Bazley's bounds for two electrons on a sphere around a magnetic monopole

Two electrons on a sphere that is pierced evenly by three flux quanta have H = ½(π₁² + π₂²) + V, with V = 8/r along the chord r, for unit radius. For a radius of 8 bohr the energy is E/64 hartree. The π are kinetic momenta, every Landau level is kept, and there is no Zeeman term. E is the lowest level with total angular momentum 0, whose states are spatially antisymmetric.

Bounds are rounded outwards (lower ones down, upper ones up). Gaps come from the printed numbers.

Write the state as f(r) times the free state in the lowest Landau level. On f, H = 3/2 + K + V, and means ⟨…⟩ have the weight r⁷ on [0, 2]. Here Krᵏ = ¼k(k + 8) rᵏ − k(k + 6) rᵏ⁻², so Kr² = −16 + 5r² and Kr⁴ = −40r² + 12r⁴. ⟨Krᵏ⟩ = 0 and ⟨r⟩ = 16/9 give ⟨r⁻¹⟩ = 4/7, ⟨r²⟩ = 16/5, ⟨r³⟩ = 64/11, ⟨r⁴⟩ = 32/3, ⟨r⁵⟩ = 256/13, ⟨r⁶⟩ = 256/7, ⟨r⁷⟩ = 1024/15, ⟨r⁸⟩ = 128 and ⟨r⁹⟩ = 4096/17.

K has eigenfunctions f₀ = 1, f₁ = 1 − (5/16)r² and f₂ = 1 − (3/4)r² + (21/160)r⁴, at 0, 5 and 12, and ⟨f₁²⟩ = ⟨1 − (5/8)r² + (25/256)r⁴⟩ = 1 − 2 + 25/24 = 1/24 and ⟨f₂²⟩ = ⟨1 − (3/2)r² + (33/40)r⁴ − (63/320)r⁶ + (441/25600)r⁸⟩ = 1 − 24/5 + 44/5 − 36/5 + 441/200 = 1/200. If P projects on the first n, Schwarz's inequality gives Bazley's V ≥ P(PV⁻¹P)⁻¹P. K plus this smaller operator is an n × n matrix with all other levels untouched, so its levels are lower bounds. V⁻¹ = r/8 needs
⟨f₀|r|f₀⟩ = ⟨r⟩ = 16/9
⟨f₀|r|f₁⟩ = ⟨r − (5/16)r³⟩ = 16/9 − 20/11 = −4/99
⟨f₁|r|f₁⟩ = ⟨r − (5/8)r³ + (25/256)r⁵⟩ = 16/9 − 40/11 + 25/13 = 83/1287
⟨f₀|r|f₂⟩ = ⟨r − (3/4)r³ + (21/160)r⁵⟩ = 16/9 − 48/11 + 168/65 = −8/6435
⟨f₁|r|f₂⟩ = ⟨r − (17/16)r³ + (117/320)r⁵ − (21/512)r⁷⟩ = 16/9 − 68/11 + 36/5 − 14/5 = −2/495
⟨f₂|r|f₂⟩ = ⟨r − (3/2)r³ + (33/40)r⁵ − (63/320)r⁷ + (441/25600)r⁹⟩ = 16/9 − 96/11 + 1056/65 − 336/25 + 1764/425 = 3964/546975.
Normalized, V⁻¹ ≈ [[0.2222, −0.02474, −0.002198], [−0.02474, 0.1935, −0.03499], [−0.002198, −0.03499, 0.1812]], which is inverted before rounding.
n = 1 gives the level 8/(16/9) ≈ 4.500 < 5, so E − 3/2 ≥ 4.500.
For n = 2, inverting and adding K gives [[4.565, 0.584], [0.584, 10.243]], with lowest eigenvalue 7.404 − √(2.839² + 0.584²) ≈ 4.506 < 12, so E − 3/2 ≥ 4.505.
For n = 3, inverting and adding K gives [[4.5703, 0.6160, 0.1744], [0.6160, 10.4388, 1.0579], [0.1744, 1.0579, 17.7258]], with lowest eigenvalue 4.506 < 21, so E − 3/2 ≥ 4.506.

From above, ⟨1/r − (5/16)r⟩ = 4/7 − 5/9 = 1/63 and ⟨1/r − (5/8)r + (25/256)r³⟩ = 4/7 − 10/9 + 25/44 = 79/2772 give the Ritz matrix [[4.5714, 0.6221], [0.6221, 10.4719]], with lowest eigenvalue 7.52165 − √(2.95025² + 0.6221²) ≈ 4.507. Here are the bounds on E − 3/2, with gaps relative to V's shift of this level, about 4.51.
n | lower | upper | gap
1 | 4.500 | 4.572 | 1.6%
2 | 4.50560 | 4.50656 | 0.021%
4 | 4.506095 | 4.506124 | 0.00064%
8 | 4.50611616 | 4.50611671 | 1.2×10⁻⁵%
16 | 4.5061166294 | 4.5061166366 | 1.6×10⁻⁷%
Even functions miss the cusp f′(0)/f(0) = 8/7. Altogether 6.0061166294 ≤ E ≤ 6.0061166366.